The ground-state spin of Fe₇ as a sulfide-bridged trigonal prism with one end capped

All 7 sites are Fe³⁺ (s = 5/2). H = Σ J Sᵢ·Sⱼ over 12 bonds (model values, cm⁻¹):
J = 400 on 1–2, 1–3, 1–4
J = 300 on 2–3, 2–4, 2–5, 3–4, 3–6, 4–7, 5–6, 5–7, 6–7
Without diagonalizing, which total spin from 1/2 to 35/2 has the least energy E(S)? M is the total Sᶻ.

Bounds are rounded outwards (lower ones down, upper ones up). Differences and the percentage come from the printed bounds.

Lieb–Mattis fails on the loop 1–2–3–1, with its 3 antiferromagnetic bonds. A best collinear state turns 3, 4, 5 down and frustrates 1–2, 3–4, 6–7, for an energy −24375 + 2×6250 = −11875 and |M| = 5/2.

S(A) sums the spins on the sites A, and a ⊗ b → c gives the sizes of two spins and of their sum. In a coupled state Sᵢ acts as gᵢS(A) (projection theorem), with g = 1 at first. Joining A to B adds the energy K times the product S(A)·S(B), where K = Σ J gᵢgⱼ over the bonds between them:
  Align S(1,5) to 5: g = 1/2.
  Align S(3,7) to 5: g = 1/2.
  Align S(4,6) to 5: g = 1/2.
  S(1,5) with S₂, 5 ⊗ 5/2 → 5/2: product (8.75 − 30 − 8.75)/2 = −15, K = 400×(1/2) + 300×(1/2) = 350, energy −5250; g scales by (30 − 15)/8.75 = 12/7 and −5/7.
  S(3,7) with S(4,6), 5 ⊗ 5 → 2: product (6 − 30 − 30)/2 = −27, K = 4×300×(1/2)×(1/2) = 300, energy −8100; g scales by 1/2 and 1/2.
  S(1,2,5) with S(3,4,6,7), 5/2 ⊗ 2 → 1/2: product (0.75 − 8.75 − 6)/2 = −7, K = 2×400×(1/4)×(6/7) + 2×300×(−5/7)×(1/4) + 2×300×(1/4)×(6/7) = 1350/7, energy −1350.
So min E ≤ −5250 − 8100 − 1350 = −14700, with S = 1/2. A matrix-product state certifies E(1/2) ≤ −15305. Any sector with a lower bound above that is out.

Split H − 1725M into solvable pieces, whose minima add up to a lower bound. M′ is a piece's own M:
  250 S₂·S₅ − 500M′ is least at 5/2 ⊗ 5/2 → 1: 250×(−7.75) − 500×1 = −2437.5; likewise S₃·S₆ and S₄·S₇
  50 S₂·S(1,5) − 175M′ is least at 5/2 ⊗ 5 → 5/2: 50×(−15) − 175×(5/2) = −1187.5; likewise S₃·S(1,6) and S₄·S(1,7)
  25 S(1,2,3)² − 150M′ is least at spin 5/2: 25×8.75 − 150×(5/2) = −156.25; likewise S(1,2,4)² and S(1,3,4)²
  150 S(5,6,7)² − 1050M′ is least at spin 5/2: 150×8.75 − 1050×(5/2) = −1312.5
  125 S(1,2,3,4)² − 750M′ is least at spin 2: 125×6 − 750×2 = −750
Bonds in several pieces get their full J: 250 + 3×50 = 400 on 1–2; 250 + 50 = 300 on 2–3, 2–5 (and bonds equivalent by symmetry). The pieces' fields total 750 + 3×175 + 3×150 = 1725 on 1; 750 + 500 + 175 + 2×150 = 1725 on 2, 3, 4; 1050 + 500 + 175 = 1725 on 5, 6, 7. Subtract the squares' s(s+1) terms, 10281.25. The sum is −3×2437.5 − 3×1187.5 − 3×156.25 − 1312.5 − 750 − 10281.25 = −23687.5, so at M = S, E(S) ≥ −23687.5 + 1725S. That reaches −15305 at S ≈ 4.86, and excludes S ≥ 11/2.

A moment bound minimizes ⟨H⟩ requiring only ⟨O†O⟩ ≥ 0 for spin polynomials O of a given degree (at degree 3, scalars and vectors on connected sites), and that S² acts as S(S+1) in the moments used. Optimality adds two facts about a sector's lowest state: ⟨[H, Sᵢ·Sⱼ×Sₖ]⟩ = 0, and ⟨[O, [H, O]]⟩ ≥ 0 for O = Σ c Sᵢ·Sⱼ. Certified bounds on E(S) (costs are for S = 1/2), with a dash where one wasn't run:
S | multiplets | degree 1 (6 moments, <0.1 s) ≥ | degree 2 (56, <0.1 s) ≥ | + optimality (56, 0.1 s) ≥ | + degree 3 (286, 0.3 s) ≥ | trial ≤
1/2 | 1050 | −17596 | −15675 | −15623 | −15400 | −15305
3/2 | 1974 | −17388 | −15480 | −15429 | −15221 | −15123
5/2 | 2666 | −16917 | −14994 | – | – | –
7/2 | 3060 | −16189 | −14192 | – | – | –
9/2 | 3150 | −15205 | – | – | – | –
The spins not listed are already excluded.

Degree 1 removes S = 9/2; degree 2 removes S = 5/2 and 7/2; optimality removes none; degree 3 removes S = 3/2. E(1/2) is enclosed to 95 cm⁻¹ (0.62% of 15305). So the ground state has S = 1/2, and not the collinear 5/2. The lowest level of another spin lies between −15221 + 15305 = 84 and −15123 + 15400 = 277 cm⁻¹ higher.

Uncertified, symmetrized ⟨Sᵢ·Sⱼ⟩ at S = 1/2 in the last relaxation (trial state in brackets), for one bond of each symmetry class: −3.13 (−3.09) on 1–2, −2.07 (−2.12) on 2–3, −7.23 (−7.11) on 2–5, −3.63 (−3.66) on 5–6.